Young-diagram inequalities for an SU(3) strip with three sites and one pentagon per cell

For each n ∈ ℤ, the sites aₙ, bₙ and cₙ have three states (colours), P swaps two sites, and

H = Σₙ [P(aₙ, bₙ) + 4 [P(aₙ, cₙ) + P(cₙ, aₙ₊₁)] + P(bₙ, bₙ₊₁)].

Bound the ground-state energy per cell, e, in exact rationals.

Bounds and percentage ranges are rounded outwards (lower ends down, upper ends up), but values after ≈ are rounded to the nearest. The gap and percentages come from the printed bounds.

Averaged over n, let x = ⟨P(aₙ, bₙ)⟩, y = ⟨P(aₙ, cₙ) + P(cₙ, aₙ₊₁)⟩/2 and z = ⟨P(bₙ, bₙ₊₁)⟩, so that e = x + 8y + z. A block here is two groups of sites, with one coupling inside each and one between them. The sum P(A) of all swaps in a group equals Σ(column − row) over the boxes of its Young diagram, which has at most three rows and is written by row lengths. The swaps across are P(A; B) = P(A ∪ B) − P(A) − P(B), and α⊗β → γ gives the diagrams of A, B and A ∪ B. A block's lowest level, averaged over its images under the lattice's symmetries, is a linear inequality on the means, and a linear program combines these.

Single bonds give x ≥ −1, y ≥ −1 and z ≥ −1, so e ≥ −1 − 8 − 1 = −10. Such blocks of three gain nothing in x, y and z alone.

Blocks of four sites:
- P(c₁, b₂, c₂; a₂) is least for [21]⊗[1] → [211], at −2 − 0 = −2, so x + 2y ≥ −2 (the last optimum had −3).
- P(b₁, a₂, b₃; b₂) is least for [21]⊗[1] → [211], at −2 − 0 = −2, so x + 2z ≥ −2 (was −3).
Then e = (1/2)(x + 2y) + (1/2)(x + 2z) + 7y ≥ −1 − 1 − 7 = −9. An optimal point is x = 0, y = −1, z = −1. Such blocks of five or six gain nothing in x, y and z alone.

Bring in the uncoupled p = ⟨P(aₙ, aₙ₊₁)⟩, which must cancel in the end:
- P(a₁, c₁, b₂, c₂, a₃; a₂) is least for [32]⊗[1] → [321], at 0 − 2 = −2, tied with [41]⊗[1] → [411], so x + 2y + 2p ≥ −2.
- P(a₁, c₁, c₂, a₃; a₂) is least for [22]⊗[1] → [221], at −2 − 0 = −2, tied with [31]⊗[1] → [311], so y + p ≥ −1.
- 2P(a₁, a₂; c₁) − P(a₁, a₂) is least for [11]⊗[1] → [111], at 2(−3 + 1) − (−1) = −3, tied with [2]⊗[1] → [21], so 4y − p ≥ −3.
Then e = (1/2)(x + 2y + 2p) + (1/2)(x + 2z) + (3/5)(y + p) + (8/5)(4y − p) ≥ −1 − 1 − 3/5 − 24/5 = −37/5 = −7.4. An optimal point is x = 0, y = −4/5, z = −1, p = −1/5.

All two-group blocks of up to six among seven consecutive sites (ordered a₁, b₁, c₁, a₂, …), with 13 unknowns, stay at −37/5. The uncoupled p was picked with hindsight, by trying subsets of the means in this program's certificate.

From above, take products of antisymmetrized blocks. A swap is −1 inside one, and between blocks its mean is the chance of equal colours. Periods of 1, 2, 3 and 4 cells were searched.
- Single sites, repeated every two cells: give colour 1 to a₁, a₂, colour 2 to b₁, c₁, c₂ and colour 3 to b₂. Then x = 0, y = 0 and z = 0, so e ≤ 0.
- Pairs, repeated every three cells: antisymmetrize c₁a₂ in colours {1, 2}, b₂b₃ in colours {1, 3}, c₂a₃ in colours {2, 3} and c₃a₄ in colours {1, 3}; give colour 2 to b₁. Then x = (0 + 2×1/4)/3 = 1/6, y = (−3×1 + 3×1/4)/6 = −3/8 and z = (2×0 − 1)/3 = −1/3, so e ≤ −19/6 ≈ −3.1667.
- Up to three sites, repeated every three cells: antisymmetrize a₁c₁a₂ in a singlet, b₁b₂b₃ in a singlet and c₂a₃c₃ in a singlet. Then x = 1/3, y = (−4×1 + 2×1/3)/6 = −5/9 and z = (−2×1 + 1/3)/3 = −5/9, so e ≤ −14/3 ≈ −4.6667.

Numerically, weighted clusters of 9 sites certify e ≥ −6.923 (0.7 s for the best cluster tried), and a matrix-product state of bond dimension 32 certifies e ≤ −6.068 (2 s). The gap between the rational bounds −37/5 and −14/3 is 2.73, about 29% of the best upper bound's depth below the infinite-temperature energy of 10/3. By the numerical bounds, the rational lower bound's own error is 17 to 49% of that gap.

The matrix-product state has x = −0.027, y = −0.679, z = −0.610 and p = 0.099 (uncertified).

With coupling J on the x and z bonds, e = Jx + 8y + Jz. Leaving out the uncoupled pairs, the inequalities above give:

J | optimal x, y, z | e ≥
0 to 8 | 0, −1, −1 | −8 − J
8 to 16 | −1, −1/2, −1/2 | −4 − (3/2)J